Critical couplings of the finite-range well 1/r + 4r, from Birman–Schwinger traces

In the continuum in three dimensions, H = −∇² − g v(r) (ħ = 1, mass ½), with v(r) = 1/r + 4r for r < 1 and v = 0 beyond. Bound states with ℓ = 3 appear at couplings g₁ < g₂ < …. Bound the first two from the sums Tₙ = Σⱼ gⱼ⁻ⁿ, then repeat for ℓ = 4 and for ℓ = 5.

Bounds are rounded outwards (lower ones down, upper ones up). Percentages come from the printed numbers.

At zero energy the radial function is r³f, with f″ + 8f′/r = −g v f and f(0) = 1. It joins 1/r⁴ at r = 1 when the Jost function D(g) = f(1) + f′(1)/7 vanishes. In f = Σ(−g)ⁿfₙ, with f₀ = 1, the step from v fₙ to fₙ₊₁ turns r^p into r^(p+2)/((p + 2)(p + 9)). With D = Σ(−g)ⁿdₙ, so that dₙ₊₁ = ∫₀¹ r v fₙ dr/7:

v f₀ = 1/r + 4r
f₁ = r/8 + 2r³/15
d₁ = 1/7 + 4/21 = 1/3 ≈ 0.3333333
v f₁ = 1/8 + 19r²/30 + 8r⁴/15
f₂ = r²/144 + 19r⁴/1320 + 4r⁶/585
d₂ = 1/112 + 19/840 + 4/315 = 223/5040 ≈ 0.04424603
v f₂ = r/144 + 167r³/3960 + 829r⁵/12870 + 16r⁷/585
f₃ = r³/4320 + 167r⁵/237600 + 829r⁷/1261260 + r⁹/5265
d₃ = 1/3024 + 167/138600 + 829/630630 + 16/36855 = 745621/227026800 ≈ 0.003284286
d₄ = 862553/5448643200, d₅ ≈ 5.400037×10⁻⁶, d₆ ≈ 1.379196×10⁻⁷

Decimals are shown rounded, and later steps use unrounded values. D is the determinant Π(1 − g/gⱼ) of a positive kernel, so T₁ = d₁, T₂ = d₁T₁ − 2d₂, and so on by Newton's identities:

T₂ = 1/9 − 223/2520 = 19/840 ≈ 0.02261905
T₃ = 19/2520 − 223/15120 + 745621/75675600 = 16673/6306300 ≈ 0.002643864
T₄ = 16673/18918900 − 4237/4233600 + 745621/681080400 − 862553/1362160800 = 88741/259459200 ≈ 0.0003420229
T₅ ≈ 0.00004554609, T₆ ≈ 6.123842×10⁻⁶

Positivity means Tₙ^(−1/n) < g₁ < Tₙ₋₁/Tₙ. By Bonferroni's inequalities, the first zero of D cut off at order n is a lower bound for odd n and an upper one for even n. A validated node count gives 7.39714 < g₁ < 7.39715, and brackets give each printed bound's relative error, from the middle of that interval.

n | Tₙ^(−1/n) | Tₙ₋₁/Tₙ | zero at order n
1 | 3.00 (59%) | none | 3.00 (59%)
2 | 6.64 (10%) | 14.74 (99%) | none
3 | 7.23 (2.3%) | 8.56 (16%) | 5.20 (30%)
4 | 7.353 (0.60%) | 7.74 (4.6%) | none
5 | 7.384 (0.18%) | 7.51 (1.5%) | 6.94 (6.2%)
6 | 7.3931 (0.055%) | 7.438 (0.55%) | 7.53 (1.8%)

Four traces also define a 2×2 Ritz problem, (T₁ − gT₂)(T₃ − gT₄) = (T₂ − gT₃)², or g² − 72.64111g + 495.3883 = 0. Its roots G₁ ≈ 7.6187 and G₂ ≈ 65.022 give g₁ ≤ 7.62, 1.5 times closer than T₃/T₄, and g₂ ≤ 65.1. Taking G₂⁻⁴ ≈ 5.59×10⁻⁸ out of T₄ raises that trace's bound from 7.35336 to g₁ ≥ 7.35366, which removes 0.69% of its error. Taking G₁⁻³ ≈ 0.0022613 out of T₃ gives g₂ ≥ 13.7, which is 29% below the node count's g₂ ≈ 19.317.

For ℓ = 4, the divisor is (p + 2)(p + 11) and D = f(1) + f′(1)/9:
v f₀ = 1/r + 4r
f₁ = r/10 + r³/9
d₁ = 1/9 + 4/27 = 7/27 ≈ 0.2592593
v f₁ = 1/10 + 23r²/45 + 4r⁴/9
f₂ = r²/220 + 23r⁴/2340 + 2r⁶/405
d₂ = 1/180 + 23/1620 + 2/243 = 34/1215 ≈ 0.02798354
v f₂ = r/220 + 721r³/25740 + 233r⁵/5265 + 8r⁷/405
f₃ = r³/7920 + 103r⁵/257400 + 233r⁷/589680 + 4r⁹/32805
d₃ = 1/5940 + 721/1158300 + 233/331695 + 8/32805 = 285218/164189025 ≈ 0.001737132
d₄ ≈ 0.00007142128
T₂ = 49/729 − 68/1215 = 41/3645 ≈ 0.01124829
T₃ = 287/98415 − 238/32805 + 285218/54729675 = 429827/492567075 ≈ 0.0008726263
T₄ ≈ 0.000226236456 − 0.000314766832 + 0.000450367541 − 0.000285685112 ≈ 0.00007615205
Then g² − 104.3873g + 1048.465 = 0, so 10.705 ≤ g₁ ≤ 11.26 and, from T₃, 17.9 ≤ g₂ ≤ 93.2.

For ℓ = 5, the divisor is (p + 2)(p + 13) and D = f(1) + f′(1)/11:
v f₀ = 1/r + 4r
f₁ = r/12 + 2r³/21
d₁ = 1/11 + 4/33 = 7/33 ≈ 0.2121212
v f₁ = 1/12 + 3r²/7 + 8r⁴/21
f₂ = r²/312 + r⁴/140 + 4r⁶/1071
d₂ = 1/264 + 3/308 + 4/693 = 107/5544 ≈ 0.01930014
v f₂ = r/312 + 109r³/5460 + 173r⁵/5355 + 16r⁷/1071
f₃ = r³/13104 + 109r⁵/436800 + 173r⁷/674730 + 4r⁹/48195
d₃ = 1/10296 + 109/300300 + 173/412335 + 16/106029 ≈ 0.001030559
d₄ = 244733/6616209600
T₂ = 49/1089 − 107/2772 = 65/10164 ≈ 0.006395120
T₃ = 65/47916 − 107/26136 + 1988699/643242600 = 765889/2162009850 ≈ 0.0003542486
T₄ ≈ 0.000075143646 − 0.000123426739 + 0.000218603495 − 0.000147959641 ≈ 0.00002236076
Then g² − 141.5225g + 1956.062 = 0, so 14.54 ≤ g₁ ≤ 15.53 and, from T₃, 22.5 ≤ g₂ ≤ 126.0.

In these two cases node counts give g₁ ≈ 10.805 and 14.733, and g₂ ≈ 25.326 and 31.875, so g₂/g₁ goes from 2.61 to 2.34 and 2.16. Bargmann's 1/T₁ now falls short of g₁ by 64% and 68%, and T₂^(−1/2) by 13% and 15%. These intervals don't order the second ℓ = 3 level and the first ℓ = 5 level, which the node count puts at g ≈ 19.317 and 14.733.